Closing an energy window from both sides: 10 electrons in 8 orbitals of dihydroxycarbene with its O1–C–O3–H5 dihedral at 90°

Dihydroxycarbene (CH₂O₂, SMILES O[C]O, with its heavy atoms numbered from the left), turned about its C–O3 bond so that the dihedral O1–C–O3–H5 is 90° (from 0°). Bond lengths in Å: O1–H4, O3–H5 0.99. We keep 10 electrons in 8 localized RHF/cc-pVDZ orbitals, and freeze the other 14. Filled in the mean field: 1 = σ(O1–H4), 2 = σ(O3–H5), 3 = sp(O1), 4 = p(O1), 5 = p(O3). Empty: 6 = p(C), 7 = σ*(O3–H5), 8 = σ*(O1–H4).

H = Σ h_pq E_pq + ½ Σ (pq|rs)(E_pq E_rs − δ_qr E_ps), where E_pq = a_p†a_q + b_p†b_q, and a and b annihilate up and down electrons. Our bounds are for this finite model, defined by these rounded integrals, with h_pq = h_qp, (pq|rs) = (qp|rs) = (rs|pq) and all others zero. Repulsion integrals under 10 were replaced by their mean field. All energies are in millihartree.
h11 = −5072, h22 = −4294, h33 = −4933, h44 = −4667, h55 = −3975, h66 = −3378, h77 = −2984, h88 = −3677, h12 = −2, h13 = −254, h14 = −2, h15 = −18, h17 = −11, h18 = −703, h23 = 1, h24 = −2, h25 = −10, h26 = −79, h27 = −500, h35 = 15, h37 = 15, h38 = −49, h45 = −1, h46 = 448, h47 = −62, h58 = −54, h67 = −33, h68 = −7, h78 = −12
(11|11) = 838, (11|22) = 220, (11|33) = 604, (11|44) = 607, (11|55) = 244, (11|66) = 354, (11|77) = 203, (11|88) = 695, (22|22) = 812, (22|33) = 200, (22|44) = 230, (22|55) = 638, (22|66) = 335, (22|77) = 685, (22|88) = 213, (33|33) = 894, (33|44) = 667, (33|55) = 219, (33|66) = 380, (33|77) = 185, (33|88) = 536, (44|44) = 689, (44|55) = 251, (44|66) = 429, (44|77) = 210, (44|88) = 519, (55|55) = 759, (55|66) = 366, (55|77) = 541, (55|88) = 235, (66|66) = 576, (66|77) = 295, (66|88) = 321, (77|77) = 668, (77|88) = 198, (88|88) = 659
(13|13) = 39, (14|14) = 48, (18|18) = 176, (25|25) = 53, (26|26) = 21, (27|27) = 170, (34|34) = 69, (36|36) = 17, (38|38) = 37, (46|46) = 80, (48|48) = 20, (57|57) = 23
(11|13) = 32, (11|17) = 11, (11|18) = 99, (11|25) = 10, (11|26) = −13, (11|27) = 18, (11|38) = 45, (11|46) = −121, (11|47) = 11, (11|58) = −19, (22|24) = 22, (22|26) = 80, (22|27) = 92, (22|46) = 36, (22|58) = 28, (22|67) = 29, (33|13) = 35, (33|18) = 175, (33|26) = −17, (33|27) = 16, (33|35) = 11, (33|37) = −15, (33|38) = −10, (33|46) = −141, (33|47) = 13, (44|13) = 17, (44|18) = 154, (44|26) = −21, (44|27) = 20, (44|46) = −119, (44|47) = 13, (55|13) = −12, (55|26) = 50, (55|27) = 163, (55|46) = 36, (55|58) = 35, (55|67) = 36, (66|18) = 62, (66|24) = −12, (66|26) = −33, (66|27) = 51, (66|38) = −13, (66|46) = 51, (77|24) = 19, (77|26) = 64, (77|27) = 12, (77|46) = 29, (77|58) = 23, (77|67) = 16, (88|13) = 16, (88|18) = 26, (88|25) = 10, (88|26) = −10, (88|27) = 16, (88|38) = 36, (88|46) = −95, (88|58) = −17
(13|18) = 20, (13|38) = 29, (13|46) = −16, (14|16) = −20, (14|34) = 27, (14|36) = −14, (14|48) = 24, (14|68) = −12, (16|34) = −13, (16|48) = −11, (18|46) = −50, (25|57) = 28, (26|27) = 15, (27|58) = 11, (27|67) = 29, (34|36) = −31, (34|48) = 11

We want a narrow window on the energy E of the lowest singlet. Is the lower bound or the trial state more at fault? The variational 2-RDM (two-electron reduced density matrix) lower bound, or bootstrap, is a semidefinite program. Its unknowns are the one- and two-body moments (expectation values), and it minimizes ⟨H⟩ under conditions that the true state meets. The moments that it finds, the minimizer, need not be those of any state. They can be taken real, and averaged over spin rotations. We start with the sum rules ⟨N⟩ = 10, ⟨E_pq N⟩ = 10⟨E_pq⟩ and ⟨S²⟩ = 0, and with ⟨O†O⟩ ≥ 0 for every O that removes two electrons (the P condition), adds two (Q) or moves one (G). At each step we try further conditions, going on to larger ones, up to a limit, if none gains much. We shortlist them by their results, and from that list keep the cheapest that gains at least nine tenths as much as the best. We then try some larger trial states, and take the smallest that would gain more than that condition did. As if full CI were out of reach, we allow at most 999 coefficients.

For orbital 1, say, n1 = E11, m1 = 2 − n1, S1 is its spin, and z1, s1 and d1 project on zero, single and double occupation. A configuration lists the number of electrons in each orbital. The upper bound comes from a cheap configuration-interaction (CI) trial state, here CI in the configurations 22222000, 02222002, 20222020, 12212101, 22202200, 22022002, 22220020, 22202002, 21221011 and 20222110, at −26827.515. Its main configurations, with their weights rounded down, are 22222000 98.0%, 20222020 0.71%, 02222002 0.70%, 22202200 0.29%, 12212101 0.21%, 22022002 0.02%. We start from the minimizer's likeliest configuration, and add others, now and later, in order of their gains in perturbation theory. Numbers are computed in floating point unless they are called proved. Proved bounds are rounded outwards. Unproved energies and gains can be off by 1 in their last digit, as we round them so that they add up. Working uses the printed numbers, an expectation value given without working uses the unrounded moments, and a 0 may be a small number rounded.

Step 1. P, Q and G give −26832.452, which leaves a gap of 4.937. We show a few of the moments, rounded, in units of 10⁻⁴. We mostly pick ones that differ a lot from the trial state's, or that a test below depends on.
moment | meaning | trial state | minimizer
d8 | σ*(O1–H4) doubly occupied | 74 | 92
n6 | electrons in p(C) | 82 | 168
m2m4 | holes in σ(O3–H5) times holes in p(O1) | 0 | 136
m2n6 | holes in σ(O3–H5) times electrons in p(C) | 1 | 138
m5n6 | holes in p(O3) times electrons in p(C) | 0 | 32
S4·S8 | spin correlation of p(O1) and σ*(O1–H4) | 5 | 15
E64² | a pair from p(O1) to p(C) | −1084 | −1496
Against the trial state, the minimizer changes the terms of H that move no electrons by +10.18. Among the others, it saves most on moving a pair from p(O1) to p(C) (−3.29), then a pair from σ(O1–H4) to σ*(O1–H4) (−2.21), then an electron from p(O1) to p(C) (−1.66).
With K = n6 + n7 + n8 electrons excited, ⟨K(K − 1)⟩/⟨K⟩ would be 1 for double excitations alone. It is 1.00 in the trial state and 1.93 in the minimizer, whose excitations come in larger bunches.

Erdahl's T1 condition is ⟨O†O + OO†⟩ ≥ 0 for any sum O of products of three annihilators. The three-body terms cancel. T2 is like T1, but for products of a creator followed by two annihilators. The negative eigenvalues of the whole T1 matrix, over spin orbitals, add up to −549 in those units, with most weight on products of the orbitals 148 (15%), 267 (12%), 146 (8%) and 128 (5%). Those of T2 add up to −3224, led by 6†18 (4%), 4†27 (3%), 8†46 (3%) and 6†46 (2%).

To find the numbered tests, we scan thousands of simple inequalities at the minimizer, and pick a few that it breaks, favouring short ones with a large estimated gain.

(1) An odd number of electrons in σ(O3–H5), p(O3), p(C) and σ*(O3–H5) leaves a net spin. With Y = m2 + m5 − n6 − n7 + 1 and T = S2 + S5 + S6 + S7, Y + 2Tz is odd, so its square is at least 1, and averaging over rotations gives 3Y² + 4T² ≥ 3.
⟨Y²⟩ = ⟨1 + 3 m2 + 3 m5 − n6 − n7 + 2 z2 + 2 z5 + 2 d6 + 2 d7 + 2 m2m5 − 2 m2n6 − 2 m2n7 − 2 m5n6 − 2 m5n7 + 2 n6n7⟩ = 10000 + 3(161) + 3(16) − 168 − 169 + 2(80) + 2(5) + 2(65) + 2(81) + 2(12) − 2(138) − 2(317) − 2(32) − 2(25) + 2(109) = 9874
⟨T²⟩ = ⟨¾ s2 + ¾ s5 + ¾ s6 + ¾ s7 + 2 S2·S5 + 2 S2·S6 + 2 S2·S7 + 2 S5·S6 + 2 S5·S7 + 2 S6·S7⟩ = ¾(1) + ¾(6) + ¾(39) + ¾(7) + 2(0) + 2(0) + 2(−2) + 2(0) + 2(−1) + 2(0) ≈ 34
⟨3Y² + 4T² − 3⟩ = 3(9874) + 4(34) − 30000 = −242, which is impossible. The trial state gives 11.8.

(2) W = S1·S8 − 2 S4·S8 vanishes unless σ*(O1–H4) has an unpaired electron. If only orbital 1 has one too, W ≥ −¾, and if only 4 has, W ≥ −½. If both have, W is −¼ in the quartet and ¼ ± ½√7 in the doublets. So, rounding down, W ≥ −(9/8) s8.
⟨(9/8) s8 + S1·S8 − 2 S4·S8⟩ = (9/8)(24) + (−16) − 2(15) = −19, which is impossible. The trial state gives 2.2.

Three sets in braces give the orbitals for each of O's three factors. Doublet or quartet limits O to that spin. We can ask that a few orbitals have a positive reduced density matrix, with only the electron numbers and spins that the other orbitals can complete. Its higher moments are new unknowns, shared with any other condition on those orbitals.
A condition's cost is its number of Lagrange multipliers: one for an equation or inequality, and r(r + 1)/2 for each spin block with r rows, which makes 6304 for P, Q and G. Its least eigenvalue is that of its matrix at the current minimizer, in the moments' units, with a row for each distinct product of operators. Its gain is the rise in the bound when we add it and solve again. A density matrix has a row for each allowed state. Higher moments are chosen to make the least eigenvalue as large as possible, even where kept conditions share them.
To search for good orbitals for a type of condition, we estimate the gains of many choices, solve with up to three of the most promising, and list the best. Other candidates may just take the orbitals of a numbered test. In all we solve with 8 conditions, and list 6.
condition | cost | least eigenvalue | gain
(1) alone | 1 | – | 0.389
density matrix of {1,4,8} | 105 | −1.2 | 0.313
doublet T2 on {6,8}†{1,4}{6,8} | 136 | −16 | 0.405
(2) for every choice of orbitals | 336 | – | 0.128
T1 on {4}{1,3,6,7}{2,4,6,8} | 444 | −21 | 0.440
quartet T2 on {3,4,6,7,8}†{1,6,8}{4,6,8} | 465 | −12 | 0.553
We keep quartet T2 on {3,4,6,7,8}†{1,6,8}{4,6,8}, and the gap falls to 4.384.

We can also lower the upper bound. The trial state has 12 coefficients, one for each spin-adapted configuration, and we try some with more.
trial state | coefficients | fall in energy
the same CI with 22212100 and 12122002 added | 14 | 1.129
the same CI with 22212100, 12122002, 00222022 and 12202201 added | 16 | 1.542
multireference CISD (up to two electrons moved from 22222000 or 20222020) | 228 | 2.135
CISDTQ (up to four electrons moved from 22222000) | 901 | 2.508
We move to the same CI with 22212100 and 12122002 added, at −26828.644, and the gap falls to 3.255.

Step 2.
moment | meaning | trial state | minimizer
m2m4 | holes in σ(O3–H5) times holes in p(O1) | 0 | 156
m2n6 | holes in σ(O3–H5) times electrons in p(C) | 1 | 150
n6n8 | electrons in p(C) times electrons in σ*(O1–H4) | 23 | 85
S1·S6 | spin correlation of σ(O1–H4) and p(C) | 5 | 10
E64² | a pair from p(O1) to p(C) | −1196 | −1387
⟨K(K − 1)⟩/⟨K⟩ is 1.97, against 0.97 in the trial state.

The negative eigenvalues of T1 add up to −426, led by 267 (8%), 148 (7%), 257 (6%) and 468 (6%). Those of T2 add up to −2743, led by 2†47 (3%), 2†27 (3%), 7†27 (3%) and 4†27 (2%).

(3) An odd number of electrons in σ(O1–H4), sp(O1), p(C) and σ*(O1–H4) leaves a net spin. With Y = m1 + m3 + n6 − n8 − 1 and T = S1 + S3 + S6 + S8, Y + 2Tz is odd, so 3Y² + 4T² ≥ 3.
⟨Y²⟩ = ⟨1 − m1 − m3 − n6 + 3 n8 + 2 z1 + 2 z3 + 2 d6 + 2 d8 + 2 m1m3 + 2 m1n6 − 2 m1n8 + 2 m3n6 − 2 m3n8 − 2 n6n8⟩ = 10000 − 192 − 18 − 157 + 3(214) + 2(81) + 2(6) + 2(55) + 2(91) + 2(6) + 2(44) − 2(360) + 2(9) − 2(31) − 2(85) = 9907
⟨T²⟩ = ⟨¾ s1 + ¾ s3 + ¾ s6 + ¾ s8 + 2 S1·S3 + 2 S1·S6 + 2 S1·S8 + 2 S3·S6 + 2 S3·S8 + 2 S6·S8⟩ = ¾(30) + ¾(5) + ¾(46) + ¾(32) + 2(−3) + 2(10) + 2(−16) + 2(0) + 2(−1) + 2(−13) ≈ 39
⟨3Y² + 4T² − 3⟩ = 3(9907) + 4(39) − 30000 = −123, which is impossible. The trial state gives 40. Mixing in 123/163 ≈ 75% of the trial state would repair it, so alone it can close at most that much of the gap.

(4) The spin of p(C) can couple to σ(O1–H4) only while that holds one electron, and S1·S6 is −¾ in a singlet and ¼ in a triplet. So S1·S6 ≤ ¼ s1.
⟨¼ s1 − S1·S6⟩ = ¼(30) − 10 = −2.5, which is impossible. The trial state gives 1.4. So alone it can close at most 2.5/3.9 ≈ 64% of the gap.

We solve with 8 conditions, and list 7.
condition | cost | least eigenvalue | gain
(4) alone | 1 | – | 0.022
(3) alone | 1 | – | 0.092
T1 on {2,6}{2,4,6}{2,6,7} | 115 | −7.8 | 0.138
density matrices of {1,6,8}, {2,4,6}, {2,4,7} and {2,6,7} | 420 | −4.0 | 0.728
T1 on {4}{1,3,6,7}{2,4,6,8} | 444 | −4.9 | 0.110
T2 on {2,4,6,7}†{7}{2,5,6,7,8} | 802 | −8.0 | 0.236
density matrix of {1,3,6,8} | 902 | −0.25 | 0.533
We keep the density matrices of {1,6,8}, {2,4,6}, {2,4,7} and {2,6,7}, and the gap falls to 2.527.

trial state | coefficients | fall in energy
CI with a fixed number of electrons in each group of orbitals (2 in {1,8}, 2 in {2,7}, 2 in {3}, 2 in {4,6}, 2 in {5}) | 37 | −0.905
CISD (up to two electrons moved from 22222000) | 136 | 0.556
multireference CISD (up to two electrons moved from 22222000 or 02222002) | 228 | 0.939
CISDTQ (up to four electrons moved from 22222000) | 901 | 1.379
We move to multireference CISD (up to two electrons moved from 22222000 or 02222002), at −26829.583, and the gap falls to 1.588.

Step 3.
moment | meaning | trial state | minimizer
n6 | electrons in p(C) | 116 | 143
m4m5 | holes in p(O1) times holes in p(O3) | 0 | 28
m5n6 | holes in p(O3) times electrons in p(C) | 0 | 29
n7n8 | electrons in σ*(O3–H5) times electrons in σ*(O1–H4) | 3 | 44
E64² | a pair from p(O1) to p(C) | −1220 | −1322
Against the trial state, the minimizer changes the terms of H that move no electrons by +3.51. Among the others, it saves most on moving a pair from p(O1) to p(C) (−0.81), then two electrons from σ(O1–H4) and p(O1) to p(C) and σ*(O1–H4) (−0.68), then an electron from p(O1) to p(C) (−0.49).
⟨K(K − 1)⟩/⟨K⟩ is 1.31, against 0.99 in the trial state.

The negative eigenvalues of T1 add up to −225, led by 567 (15%), 468 (11%), 257 (8%) and 148 (7%). Those of T2 add up to −1299, led by 4†56 (4%), 4†57 (3%), 8†27 (3%) and 2†56 (3%).

(5) This tests the amplitude for moving a pair from p(O1) to p(C) with the T2 operators u = E54a4, v = E51a1 and w = E56a6, writing (u,v) for ⟨u†v + vu†⟩.
(u,u) = ⟨½ m5 + z4 − ½ m4m5⟩ = ½(15) + 47 − ½(28) = 40.5
(v,v) = ⟨½ m5 + z1 − ½ m1m5⟩ = ½(15) + 79 − ½(11) = 81
(w,w) = ⟨1 − ½ m5 − n6 + d6 + ½ m5n6⟩ = 10000 − ½(15) − 143 + 48 + ½(29) = 9912
(u,v) = ⟨½ E41²⟩ = ½(20) = 10
(u,w) = ⟨½ E64²⟩ = ½(−1322) = −661
(v,w) = ⟨½ E61²⟩ = ½(31) = 15.5
For O = 15u − 2v + w, (O,O) = 225(40.5) + 4(81) + 9912 − 60(10) + 30(−661) − 4(15.5) = −1143.5, which is impossible. The trial state gives 714.

(6) An odd number of electrons in p(O3), p(C) and σ*(O3–H5) leaves a net spin. With Y = m5 − n6 − n7 + 1 and T = S5 + S6 + S7, Y + 2Tz is odd, so 3Y² + 4T² ≥ 3.
⟨Y²⟩ = ⟨1 + 3 m5 − n6 − n7 + 2 z5 + 2 d6 + 2 d7 − 2 m5n6 − 2 m5n7 + 2 n6n7⟩ = 10000 + 3(15) − 143 − 164 + 2(4) + 2(48) + 2(79) − 2(29) − 2(22) + 2(13) = 9924
⟨T²⟩ = ⟨¾ s5 + ¾ s6 + ¾ s7 + 2 S5·S6 + 2 S5·S7 + 2 S6·S7⟩ = ¾(6) + ¾(47) + ¾(6) + 2(0) + 2(−1) + 2(−1) ≈ 40
⟨3Y² + 4T² − 3⟩ = 3(9924) + 4(40) − 30000 = −68, which is impossible. The trial state gives 6.4.

T2′ extends T2 by letting each of its two squares add its own single annihilators, on any of the same orbitals, to O. Braces limit O to some orbitals.
We solve with 17 conditions, and list 9. From a long list like this one we also drop some at random, but never the best of all.
condition | cost | least eigenvalue | gain
(6) alone | 1 | – | 0.024
T2 on {5}†{1,4,6}{1,4,6} | 51 | −6.4 | 0.075
(6) for every choice of orbitals | 56 | – | 0.026
density matrices of {2,5,6}, {4,5,6} and {4,5,7} | 315 | −0.53 | 0.175
density matrix of {1,3,6,8} | 902 | −0.12 | 0.321
density matrix of {1,4,5,6} | 902 | −0.12 | 0.169
density matrices of {1,4,6,8} and {2,5,6,7} | 1804 | −0.16 | 0.622
T1 on {2,3,4,5,6,7} | 2695 | −6.7 | 0.262
T2′ on {1,4,5,8}†{4,6}{1,4,5,6,8} | 3181 | −11 | 0.221
We keep the density matrices of {1,4,6,8} and {2,5,6,7}, and the gap falls to 0.966.

trial state | coefficients | fall in energy
the same CI with 12202201, 20202220 and 10212121 added | 232 | 0.315
the same CI with 12202201, 20202220, 10212121, 20212120, 21202210, 20022022, 10122022 and 20221021 added | 237 | 0.392
CI with at most two singly occupied orbitals | 476 | −4.010
CISDTQ (up to four electrons moved from 22222000) | 901 | 0.440
The condition gained more, so the trial state stays.

Step 4.
moment | meaning | trial state | minimizer
m4 | holes in p(O1) | 115 | 133
n6 | electrons in p(C) | 116 | 136
n7n8 | electrons in σ*(O3–H5) times electrons in σ*(O1–H4) | 3 | 23
E64² | a pair from p(O1) to p(C) | −1220 | −1296
E81E64 | electrons from σ(O1–H4) to σ*(O1–H4) and from p(O1) to p(C) | 921 | 977

The negative eigenvalues of T1 add up to −93, led by 468 (12%), 127 (7%), 168 (7%) and 568 (5%). Those of T2 add up to −573, led by 8†27 (3%), 8†18 (3%), 7†78 (2%) and 1†18 (2%).

Three-positivity is ⟨O†O⟩ ≥ 0 for every O with terms of degree one and three, with the three-body moments as new unknowns.
We solve with 16 conditions, and list 9.
condition | cost | least eigenvalue | gain
density matrices of {1,3,5}, {1,3,8}, {1,5,8} and {4,6,7} | 420 | −0.12 | 0.090
T2 on {1,3,5}†{3,8}{1,3,5,8} | 786 | −0.86 | 0.014
density matrix of {1,3,6,8} | 902 | −0.03 | 0.134
three-positivity on {1,3,8} | 1094 | −0.46 | 0.038
doublet T2 on {4,5,6,7,8}†{1,4,8}{5,6,8} | 3655 | −1.4 | 0.012
T1 on {6,7,8}{1,2,3,4,5,7,8}{1,2,4,5,6,7,8} | 8956 | −2.7 | 0.035
quartet T2 on {1,2,3,4,6,7,8} | 10878 | −4.3 | 0.147
all of T1 | 15792 | −3.3 | 0.114
T2′ on {1,2,4,6,7,8}†{1,4,7,8}{1,2,4,6,7,8} | 24480 | −8.5 | 0.104
We keep the density matrix of {1,3,6,8}, and the gap falls to 0.832.

trial state | coefficients | fall in energy
the same CI with 12202201, 20202220 and 10212121 added | 232 | 0.315
multireference CISD (up to two electrons moved from 22222000, 02222002 or 20222020) | 317 | 0.229
CISDT (up to three electrons moved from 22222000) | 466 | −0.112
CISDTQ (up to four electrons moved from 22222000) | 901 | 0.440
We move to the same CI with 12202201, 20202220 and 10212121 added, at −26829.898, and the gap falls to 0.517.

We stop here, as the program now has too many unknowns.

These four additions cost 3591. Leaving out each addition in turn would lose 0.000, 0.033, 0.435 and 0.134. So quartet T2 on {3,4,6,7,8}†{1,6,8}{4,6,8} could now be dropped. For comparison, with the last trial state, P, Q and G would leave 0.939 with all of T1 at a cost of 15792, or 0.157 with all of T2′ at a cost of 164856.

For the conditions that we kept, the Lagrange multipliers write H as a constant plus terms with nonnegative expectation values (a sum-of-squares certificate, too long to print). Rounding them and the trial state, checking in exact arithmetic and rounding the result outwards proves −26830.416 ≤ E ≤ −26829.898.
Evaluating the certificate in the trial state shows where the remaining gap is, rounded so as to add up: 0.022 in P, 0.103 in Q, 0.232 in G, 0.035 in the density matrices of {1,6,8}, {2,4,6}, {2,4,7} and {2,6,7}, 0.104 in the density matrices of {1,4,6,8} and {2,5,6,7} and 0.021 in the density matrix of {1,3,6,8}. The other condition has under 0.001. Full CI, which is affordable here, gives −26830.028, so 0.130 of the gap is the trial state's own error.